Counting the levels of an electron and the charges 5 and −2 under −0.5 at R = 4

An electron in ℝ³ has H = −½Δ − 5/r_A + 2/r_B in atomic units, with A and B fixed 4 apart. How many states, not counting spin, lie below E = −0.5?

Intervals for energies are rounded outwards (lower ends down, upper ends up). The percentage comes from the printed numbers.

The united atom, of charge 3, has n < 3 there, or 1 + 4 = 5 states. Separate atoms, each shifted by the other charge over R, have 1 + 4 + 9 = 14 on A under −1. The classical phase space holds 17.3. None of this is a proof.

With ξ = (r_A+r_B)/4, η = (r_B−r_A)/4 and axial angular momentum ±m, 2r_Ar_B(H + 0.5) splits into
X = −∂(ξ²−1)∂ + m²/(ξ²−1) + 4(ξ²−1) − 12ξ and Y = −∂(1−η²)∂ + m²/(1−η²) + 4(1−η²) − 28η.
Its positive prefactor keeps the number of negative directions, so each pair of eigenvalues with αᵢ + βⱼ < 0 is one level under −0.5, whose united-atom name has l = j+m and n = i+l+1. On Laguerre and Legendre series X and Y are diagonal plus squares. Dropping all squares gives αᵢ ≥ 4(2i+m+1) − m²/4 − 18 and βⱼ ≥ l(l+1) − 28. Keeping the squares among the first N and L coefficients raises these floors, and setting the other coefficients to zero gives ceilings. That brackets the number of levels at each m:
N | L | m=0 | m=1 | m=2 | m≥3 | states | time
0 | 0 | 0–25 | 0–19 | 0–10 | 0–8 | 0–99 | 1 ms
2 | 3 | 3–17 | 2–9 | 1–5 | 0–1 | 9–47 | 8 ms
3 | 5 | 5–11 | 3–5 | 1 | 0 | 13–23 | 9 ms
4 | 7 | 7–8 | 3 | 1 | 0 | 15–16 | 10 ms
5 | 9 | 7 | 3 | 1 | 0 | 15 | 10 ms

Here are the eigenvalues, each certified to a unit in its last place, and the last β with which each α has a negative sum. All of them grow with m, so the first empty m ends the list.
m = 0: α = −10.6, −3.8, 6.4, 19.0, 33.7, …; β = −20.1, −4.9, 8.4, 19.3, …. −10.6 pairs up to 8.4 (1sσ to 3dσ); −3.8 pairs up to −4.9 (2sσ, 3pσ); 6.4 pairs up to −20.1 (3sσ); 19.0 pairs up to −20.1 (4sσ).
m = 1: α = −8.47, 0.47, 12.00, …; β = −11.86, 2.49, 14.87, …. −8.47 pairs up to 2.49 (2pπ, 3dπ); 0.47 pairs up to −11.86 (3pπ).
m = 2: α = −6.0, 4.6, …; β = −3.0, 10.7, …. −6.0 pairs up to −3.0 (3dδ).
m = 3: α = −3.3, …; β = 6.5, …. No sum is negative.
That makes exactly 7 + 2×(3 + 1) = 15 states.

Compared with the united atom, 3pπ, 3pσ, 3dσ, 3dδ, 3sσ, 3dπ and 4sσ have sunk below −0.5. The last level in is 4sσ, in [−0.5252, −0.5251], and the first out is 4pπ, in [−0.4965, −0.4964]. Phase space was 15% too high.

At R = 8, X's last terms become 16(ξ²−1) − 24ξ, and Y's 16(1−η²) − 56η.
m = 0: α = −18.3, −3.9, 14.2, 35.4, 59.0, …; β = −43.4, −19.1, 2.9, 22.3, …. −18.3 pairs up to 2.9 (1sσ to 3dσ); −3.9 pairs up to 2.9 (2sσ to 4dσ); 14.2 pairs up to −19.1 (3sσ, 4pσ); 35.4 pairs up to −43.4 (4sσ).
m = 1: α = −12.2, 4.2, 24.0, 46.5, …; β = −30.5, −7.3, 13.5, …. −12.2 pairs up to −7.3 (2pπ, 3dπ); 4.2 pairs up to −7.3 (3pπ, 4dπ); 24.0 pairs up to −30.5 (4pπ).
m = 2: α = −6.0, 12.4, 33.6, …; β = −17.2, 4.9, 24.6, …. −6.0 pairs up to 4.9 (3dδ, 4fδ); 12.4 pairs up to −17.2 (4dδ).
m = 3: α = 0.4, 20.5, …; β = −3.5, 17.8, …. 0.4 pairs up to −3.5 (4fφ).
m = 4: α = 6.9, …; β = 10.9, …. No sum is negative.
That makes exactly 9 + 2×(5 + 3 + 1) = 27 states. From R = 4, the list gains 4fφ, 4fδ, 4dδ, 4dπ, 4dσ, 4pπ and 4pσ.

At R = 16, X's last terms become 64(ξ²−1) − 48ξ, and Y's 64(1−η²) − 112η.
m = 0: α = −34.1, −4.0, 30.1, 67.6, 108.1, …; β = −90.9, −49.8, −11.5, 23.5, 54.9, …. −34.1 pairs up to 23.5 (1sσ to 4fσ); −4.0 pairs up to −11.5 (2sσ to 4dσ); 30.1 pairs up to −49.8 (3sσ, 4pσ); 67.6 pairs up to −90.9 (4sσ).
m = 1: α = −20.1, 12.1, 48.0, 87.1, …; β = −69.5, −29.8, 6.9, 40.2, …. −20.1 pairs up to 6.9 (2pπ to 4fπ); 12.1 pairs up to −29.8 (3pπ, 4dπ); 48.0 pairs up to −69.5 (4pπ).
m = 2: α = −6.0, 28.2, 65.8, …; β = −47.9, −9.6, 25.6, …. −6.0 pairs up to −9.6 (3dδ, 4fδ); 28.2 pairs up to −47.9 (4dδ).
m = 3: α = 8.2, 44.3, …; β = −26.0, 10.9, …. 8.2 pairs up to −26.0 (4fφ).
m = 4: α = 22.5, …; β = −3.7, …. No sum is negative.
That makes exactly 10 + 2×(6 + 3 + 1) = 30 states. From R = 4, the list gains 4fφ, 4fδ, 4fπ, 4fσ, 4dδ, 4dπ, 4dσ, 4pπ and 4pσ.